How much charge puts FN¹⁵⁺'s 1sσ level at −78.125?

An electron in ℝ³ has H = −½Δ − λ(9/r_A + 7/r_B) in atomic units, with A and B fixed 0.08 apart. 1sσ is the lowest level with axial angular momentum 0. We enclose the coupling λ at which its energy is −78.125.

Bounds are rounded outwards (lower ones down, upper ones up), and the denominator ⟨P·WP⟩ is rounded down. Gaps come from the printed bounds.

Put ξ = (r_A+r_B)/0.08, η = (r_B−r_A)/0.08 and ψ = e^(−0.5ξ)P(ξ,η). Times 2r_Ar_B, the equation becomes LP = λWP, with W = 1.28ξ + 0.16η ≥ 1.12 and
LP = −(ξ²−1)(P_ξξ − P_ξ) − 2ξ(P_ξ − 0.5P) − (1−η²)(P_ηη − 0.25P) + 2ηP_η.
L is symmetric for the weight e^(−ξ), under which ξ and η are independent, with ⟨ξ⟩ = 2, ⟨ξ²⟩ = 5, ⟨ξ³⟩ = 16, ⟨ξ⁴⟩ = 65, ⟨η²⟩ = 1/3, ⟨η⁴⟩ = 1/5, ⟨η⁶⟩ = 1/7 and ⟨η⁸⟩ = 1/9.

λ is the lowest eigenvalue of this problem, and Temple's bound needs a floor ρ under the second. The values of 1/λ are the eigenvalues of the attraction relative to −½Δ + 78.125. For one charge Z they are (2/25)Z times 1 (once), 1/2, 1/3, …, from hydrogen's levels at m = 0. By Weyl's inequality, the sum's second is at most A's second plus B's first. So 1/λ₂ ≤ (18/25)(1/2) + (14/25)(1), and ρ = 25/23 will do. Adding the two top ones already gives λ ≥ 25/32.

L acts as
L(1) = 0.25 + ξ − 0.25η²,
L(η²) = −2 + 6.25η² + ξη² − 0.25η⁴,
L(η) = 2.25η + ξη − 0.25η³,
L(ξ) = −1 − 1.75ξ + 2ξ² − 0.25ξη²,
so P = 50 + ξ + 4η + 2η² has LP = 7.5 + 48.25ξ + 9η + 2ξ² + 4ξη + 1.75ξη² − η³ − 0.5η⁴ and WP = 64ξ + 8η + 1.28ξ² + 5.28ξη + 0.64η² + 2.56ξη² + 0.32η³.
Then ⟨P·LP⟩/⟨P·WP⟩ ≈ 6143.424/7278.080, the mean, is between 0.84409 and 0.8441, so λ ≤ 0.8441. The residual f = LP − 0.84WP is
7.5 − 5.51ξ + 2.28η + 0.9248ξ² − 0.4352ξη − 0.5376η² − 0.4004ξη² − 1.2688η³ − 0.5η⁴.
Averaged over η, f² is about 53.030 − 81.873ξ + 45.282ξ² − 10.438ξ³ + 0.85526ξ⁴, and its exact coefficients give ⟨f²⟩ ≤ 4.28. The variance is at most ⟨f²/W⟩/⟨P·WP⟩, and W ≥ 1.12 puts that under 4.28/(1.12×7278.080) ≤ 0.000526. Temple's bound, mean − variance/(ρ − mean), is λ ≥ 0.84409 − 0.000526/(25/23 − 0.8441) ≥ 0.8419.

Goerisch's device recovers what W ≥ 1.12 wastes: for any polynomial w, ⟨f²/W⟩ ≤ 2⟨fw⟩ − ⟨Ww²⟩ + ⟨(f−Ww)²⟩/1.12. From 3.83 at w = 0, the best w of degrees (0,1) in ξ and η gives 3.73 (λ ≥ 0.84197), (1,2) gives 2.61 (λ ≥ 0.84261), (1,4) gives 2.60 (λ ≥ 0.84261), (2,6) gives 1.81 (λ ≥ 0.84306) and (4,8) gives 1.46 (λ ≥ 0.84326).

At w = 0, dropping any term but the 50 from 50 + ξ + 4η + 2η² leaves [0.833, 0.845] without 2η², [0.834, 0.846] without 4η and [0.8361, 0.8448] without ξ.

Lehmann's method maximizes Temple's bound over all P of given degrees in ξ and η, still with ρ = 25/23. The small w has the same degrees as P, and the large w, which the gap refers to, one more in ξ and two more in η. Each row raises whichever degree turns out to help more.
degrees | λ ≥ (small w) | λ ≥ (large w) | λ ≤ | gap/λ | time
(0,0) | 0.822 | 0.832 | 0.847 | 1.8% | 2 ms
(1,0) | 0.8282 | 0.8366 | 0.8457 | 1.1% | 3 ms
(1,1) | 0.8350 | 0.8393 | 0.8445 | 0.62% | 6 ms
(1,2) | 0.84290 | 0.84330 | 0.84408 | 0.092% | 10 ms
(2,2) | 0.84371 | 0.84382 | 0.84403 | 0.025% | 20 ms
(3,2) | 0.843913 | 0.843949 | 0.844019 | 0.0083% | 40 ms
(4,2) | 0.843969 | 0.843987 | 0.844017 | 0.0036% | 60 ms
(5,2) | 0.843987 | 0.843999 | 0.844017 | 0.0021% | 80 ms
(5,3) | 0.8440042 | 0.8440078 | 0.8440158 | 0.00095% | 0.1 s

By scaling, charges 9 and 7 at the distance 0.08λ have the energy (−78.125)/λ². By the virial theorem, distance times energy falls as they part, so FN¹⁵⁺ at 0.08 has 1sσ below (−78.125)/0.844016 ≤ −92.56.